Delsarte–Yudin and Cohn–Woo three-point bounds for 22 particles on the sphere S² with the Riesz repulsion 1/r²

N = 22 classical particles lie on the unit sphere in ℝ³, and r is the chord between two. The energy E sums 1/r² over all 231 pairs, and E₀ is its minimum.

Bounds are rounded outwards (lower ones down, upper ones up). The percentages that pairs and triples leave or close come from the printed bounds.

With t = x·y = 1 − r²/2, a pair has f(t) = 1/(2 − 2t). The zonal polynomials of S² are P₁ = t, P₂ = (3t² − 1)/2, P₃ = (5t³ − 3t)/2, P₄ = (35t⁴ − 30t² + 3)/8, P₅ = (63t⁵ − 70t³ + 15t)/8, P₆ = (231t⁶ − 315t⁴ + 105t² − 5)/16, … By the addition theorem, each structure factor S_k = 1 + (1/11) Σ_pairs P_k(t) is a sum of squares. For h = Σ c_k P_k,
E = 242 c₀ − 11 h(1) + Σ_pairs (f − h) + 11 Σ_(k≥1) c_k S_k,
so E₀ ≥ 242 c₀ − 11 h(1) if h ≤ f and c₁, c₂, … ≥ 0.

Where should h touch f? The uniform moments are ⟨t^j⟩ = 0, 1/3, 0, 1/5, 0, 1/7, 0, 1/9, … If S₁ to S_m vanished, a particle's 21 partners would have Σ t^j = 22⟨t^j⟩ − 1 = −1, 19/3, −1, 17/5, −1, 15/7, −1, 13/9, … up to j = m. Rule m, the Gauss or Radau quadrature for these sums, puts w partners at each root t of a polynomial. As f's derivatives are nonnegative, its Hermite interpolant there is an h ≤ f. Each has c_k ≥ 0, and proves E₀ ≥ 11 Σ w f. The last column is the rule's own 1 + Σ w P_(m+1)(t), which no real configuration can make negative. All entries are calculated from the unrounded t and w.
m | polynomial | t (w) | f(t) | lower bound | S_(m+1)
1 | 21t + 1 | −1/21 (21) | 0.4773 | 110.2 | −9.4
2 | (t + 1)(15t − 4) | −1 (5.21), 4/15 (15.79) | 0.2500, 0.6818 | 132.7 | −9.8
3 | 27t² + 3t − 8 | −0.603 (10.35), 0.492 (10.65) | 0.3120, 0.9835 | 150.7 | −6.2
4 | (t + 1)(20t² − 5t − 4) | −1 (2.27), −0.339 (10.52), 0.589 (8.21) | 0.2500, 0.3733, 1.218 | 159.41 | −5.8
5 | 65t³ + 15t² − 33t − 3 | −0.796 (5.54), −0.089 (9.02), 0.654 (6.44) | 0.2784, 0.4593, 1.444 | 164.83 | −3.4
6 | (t + 1)(175t³ − 15t² − 75t + 3) | −1 (1.18), −0.634 (6.29), 0.040 (7.86), 0.679 (5.67) | 0.2500, 0.3061, 0.5207, 1.560 | 166.708 | −1.5
7 | 105t⁴ + 70t³ − 60t² − 30t + 3 | −0.912 (2.52), −0.527 (5.82), 0.087 (7.2), 0.686 (5.46) | 0.2615, 0.3274, 0.5475, 1.591 | 167.083 | 3.2
At m = 8, the rule has a root outside (−1, 1). Rule 7 has S₉ = 6.1, S₁₀ = −2.2, S₁₁ = −0.70, S₁₂ = 1.2, S₁₃ = 0.021. Imposing S_k ≥ 0 up to k = 24 gives 167.214.

For an explicit h of degree 5, round the nodes to −0.8, −0.8, −0.1, −0.1, 0.65, 0.65 (doubled where h is tangent). Calculated unrounded and shown to 4 decimals, f's divided differences are
order 0: 0.2778, 0.2778, 0.4545, 0.4545, 1.4286, 1.4286
order 1: 0.1543, 0.2525, 0.4132, 1.2987, 4.0816
order 2: 0.1403, 0.2296, 1.1806, 3.7106
order 3: 0.1275, 0.6559, 3.3733
order 4: 0.3644, 1.874
order 5: 1.0411
h = 0.2778 + 0.1543(t + 0.8) + 0.1403(t + 0.8)² + 0.1275(t + 0.8)²(t + 0.1) + 0.3644(t + 0.8)²(t + 0.1)² + 1.0411(t + 0.8)²(t + 0.1)²(t − 0.65)
= 0.4972 + 0.4425t + 0.2041t² + 0.5752t³ + 1.5617t⁴ + 1.0411t⁵
= 0.8775 + 1.2338 P₁ + 1.0284 P₂ + 0.6928 P₃ + 0.357 P₄ + 0.1322 P₅.
Here f − h = (t + 0.8)²(t + 0.1)²(t − 0.65)² f⁽⁶⁾(ξ)/720 ≥ 0, h(1) = 4.322 and E₀ ≥ 164.8.

Could real particles follow rule 7? Call its shells A, B, C, D. The polynomials ℓ_a = Σ ℓ_ak P_k that are 1 on shell a and 0 on the others are 0.0821 − 0.4107 P₁ + 0.2662 P₂ − 0.6509 P₃, 0.3516 − 0.1571 P₁ + 0.3249 P₂ + 1.3958 P₃, 0.2137 − 0.2557 P₁ − 1.3679 P₂ − 1.0895 P₃, 0.3525 + 0.8236 P₁ + 0.7768 P₂ + 0.3446 P₃. Sums of their products would be uniform averages, so a pair in shell c, at t, would carry 22 Σ ℓ_ak ℓ_bk P_k(t)/n_k − ℓ_a(1)δ_bc − ℓ_b(1)δ_ac triangles with the other sides a and b, where n_k = 1, 3, 5, 7 counts harmonics. The table uses the unrounded t and ℓ, and takes each triangle on one of its sides.
ab on c | Gram determinant | count
AA on A | −3.013 | −0.024
AB on A | −1.818 | 0.083
AC on A | −0.527 | −0.194
AD on A | 0.007 | 1.655
BB on A | −0.894 | −0.335
BC on A | −0.034 | 2.449
BD on A | 0.079 | 3.624
CC on A | 0.139 | 4.752
CD on A | −0.418 | 0.194
DD on A | −1.63 | −0.015
BB on B | −0.126 | 1.356
BC on B | 0.485 | 2.131
BD on B | 0.355 | 1.479
CC on B | 0.699 | 1.649
CD on B | 0.182 | 2.36
DD on B | −0.714 | 0.049
CC on C | 0.979 | 1.542
CD on C | 0.525 | 1.663
DD on C | 0.134 | 1.819
DD on D | 0.234 | 2.011
The count is negative for AA on A, AC on A, BB on A and DD on A. The count is positive, although a negative determinant forbids the triangle, for AB on A, BC on A, CD on A, BB on B and DD on B.

For three distinct particles x, y, z let u = x·y, v = x·z, p = y·z − uv and q = (1 − u²)(1 − v²). The zonal polynomials of the azimuths about x become Q₀ = 1, Q₁ = p, Q₂ = 2p² − q, Q₃ = 4p³ − 3pq, Q₄ = 8p⁴ − 8p²q + q², Q₅ = 16p⁵ − 20p³q + 5pq², … Averaged over triples, M_k[i, j] = 20⟨u^i v^j Q_k⟩ + ⟨u^(i+j) (1 − u²)^k⟩ is positive semidefinite, by the same addition theorem, and the Gram determinant requires q ≥ p². A semidefinite program adds this up to total degree D, and interval arithmetic verifies its bound.
D | moments | nearest shells t (w) with w > 0.06, uncertified | lower bound | seconds
14 | 146 | …, −0.51 (3.9), −0.04 (4.1), 0.18 (3.8), 0.67 (1.3), 0.69 (4.1) | 167.233 | 3.8
16 | 203 | …, −0.04 (3.5), 0.16 (3.9), 0.38 (0.3), 0.67 (3.3), 0.71 (2) | 167.369 | 25

The best of 1000 numerical descents has, numerically, the point group Td, 3 kinds of site (12 + 6 + 4) and the Delaunay coordinations 5 (×12), 6 (×10), with t from −1 to 0.726. Its verified energy gives 167.369 ≤ E₀ ≤ 167.666. Pairs alone leave 0.27% of the upper bound. Triples close 4.2% of that at D = 14 and 34.3% at D = 16, leaving 0.18%.

At D = 16 the gain over pairs (uncertified) falls to 94% without q ≥ p², 91% without M₀, 15% without M₁, 39% without M₂, 45% without M₃, 84% without M₄ and 80% without M₅. These tests don't cover the other constraints. S₁ to S₁₀ are 0, 0.00069, 0.00012, 0.00053, 0.00013, 0.0084, 0.082, 4.1, 3.2, 0 in the relaxed optimum (where 0 means under 10⁻⁴) and 0, 0, 0.0029, 0.0017, 0, 0.0046, 0.41, 3.8, 2.8, 0.084 in the trial. On the trial, the certificate's slack comes from penalized triangles (80%), M₁ (6%) and smaller terms (14%). No pair's slack can exceed the gap, so interval bounds on it show that a ground state has every r ≥ 0.44.